Stark shift of 2-methylpyridine at 10 kV/cm

Treat 2-methylpyridine (SMILES Cc1ccccn1) as a rigid rotor with principal axes a, b and c, ignoring nuclear spin. Its calculated dipole (B3LYP/def2-SVPD) is 0.7 D along the a axis and 1.83 D along the b axis. With no angular momentum about the field, a state is a function of the field's direction n = (x, y, z) in the frame (a, b, c). In GHz, with its rounded rotational constants, a coupling of 0.5034 per D·kV/cm and L = −i n×∇ on the unit sphere,

H = 5.69 L_x² + 2.62 L_y² + 1.81 L_z² − 3.52x − 9.21y.

Bound its lowest eigenvalue E, and how well 10 kV/cm orients the dipole. All claims are about this model, not about experiment.

Bounds, including derived ones and any figure marked "at least", are rounded outwards (lower ones down, upper ones up), and the field term's minimum is rounded down. Gaps and percentages come from the printed bounds.

The field term alone gives E ≥ −9.85975. To use the kinetic energy, take Barta's bound E ≥ min Hψ/ψ with ψ = exp(k·n). The linear part of this local energy is (4.43k_x − 3.52)x + (7.5k_y − 9.21)y, when k_z = 0, and the rest is −5.69(n×k)_x² − 2.62(n×k)_y² − 1.81(n×k)_z². Cancelling the linear part, with k ≈ (0.795, 1.23, 0), proves E ≥ −10.24, worse than before. The better choice k = (0.4, 0.7, 0) has

Hψ/ψ ≈ −1.748x − 3.96y − 0.887x² + 1.014xy − 0.29y² − 3.207z².

Add 3.21(x² + y² + z² − 1), which is zero, and complete the squares:

2.323(x + 0.2182y − 0.3762)² + 2.81(y − 0.6368)² + 0.0027z² − 4.678.

Done in exact fractions, this gives E ≥ −4.68.

From above, k = (0.53, 0.95, 0) has |⟨n⟩| = coth 2|k| − 1/(2|k|) = 0.566489, with |k| = 1.08784, and energy (0.566489/1.08784)(2.215·0.53² + 3.75·0.95² − 3.52·0.53 − 9.21·0.95). Hence E ≤ −3.441.

For a convergent ladder, keep the spherical harmonics up to J, and within the rest replace the field term by its minimum, about −9.85975. That lowers H and leaves only shell J + 1 coupled; higher shells lie above 1.81(J + 2)(J + 3) − 9.85975. At J = 0 the coupled levels solve E = −3.52²/[3(−5.430 − E)] − 9.21²/[3(−2.360 − E)], the rest of shell 1 lies at −1.550, and the bound is the least of all these.

J | lower | Ritz (upper) | gap/|E| | time
0 | −7.5 | 0 | 215% | 5 ms
1 | −3.77 | −3.18 | 17% | 6 ms
2 | −3.495 | −3.480 | 0.43% | 4 ms
3 | −3.49041 | −3.49024 | 0.0049% | 5 ms
4 | −3.4903732 | −3.4903721 | 3.2×10⁻⁵% | 6 ms
5 | −3.4903730 | −3.4903729 | 2.9×10⁻⁶% | 7 ms

So the exponentials miss E by 34% from below and 1.4% from above, and the ladder passes them at J = 1 and J = 2. Second-order perturbation theory, −(3.52²/4.43 + 9.21²/7.5)/3 = −4.70, is too low by at least 1.2. Harmonic libration about the field, with quanta 5.974 and 10.22, gives half their sum less 9.85975, or −1.763, too high by at least 1.7. Taken alone, the dipole along a gives [−0.82338, −0.82337] and the dipole along b gives [−2.9813, −2.9812]; their sum is too low by at least 0.31.

E is concave in the field, and its slope against the relative field is −√(3.52² + 9.21²)⟨cos⟩, for the angle between dipole and field. At 9.9 and 10.1 kV/cm it is at least −3.43426 and −3.54672, against at most −3.49037 midway. So (−3.43426 + 3.49037)/0.01 ≤ √(3.52² + 9.21²)⟨cos⟩ ≤ (−3.49037 + 3.54672)/0.01, and for 2-methylpyridine ⟨cos⟩ lies in [0.5690, 0.5716]. The last Ritz state has ⟨n⟩ = (0.278, 0.504, 0), uncertified, for a dipole along (0.357, 0.934, 0). The next eigenvalue of this H, 4.43 above E without a field, lies in [2.977015, 2.977016] by the last row's matrices, which is 6.46738 to 6.46739 above it.

Gaps and ratios use the printed bounds unless stated. Intermediate decimals and uncertified values are each rounded from full precision, but the libration estimate uses the printed ones. The comparisons with E use the table's best bounds, which are tighter than the worked exponentials'.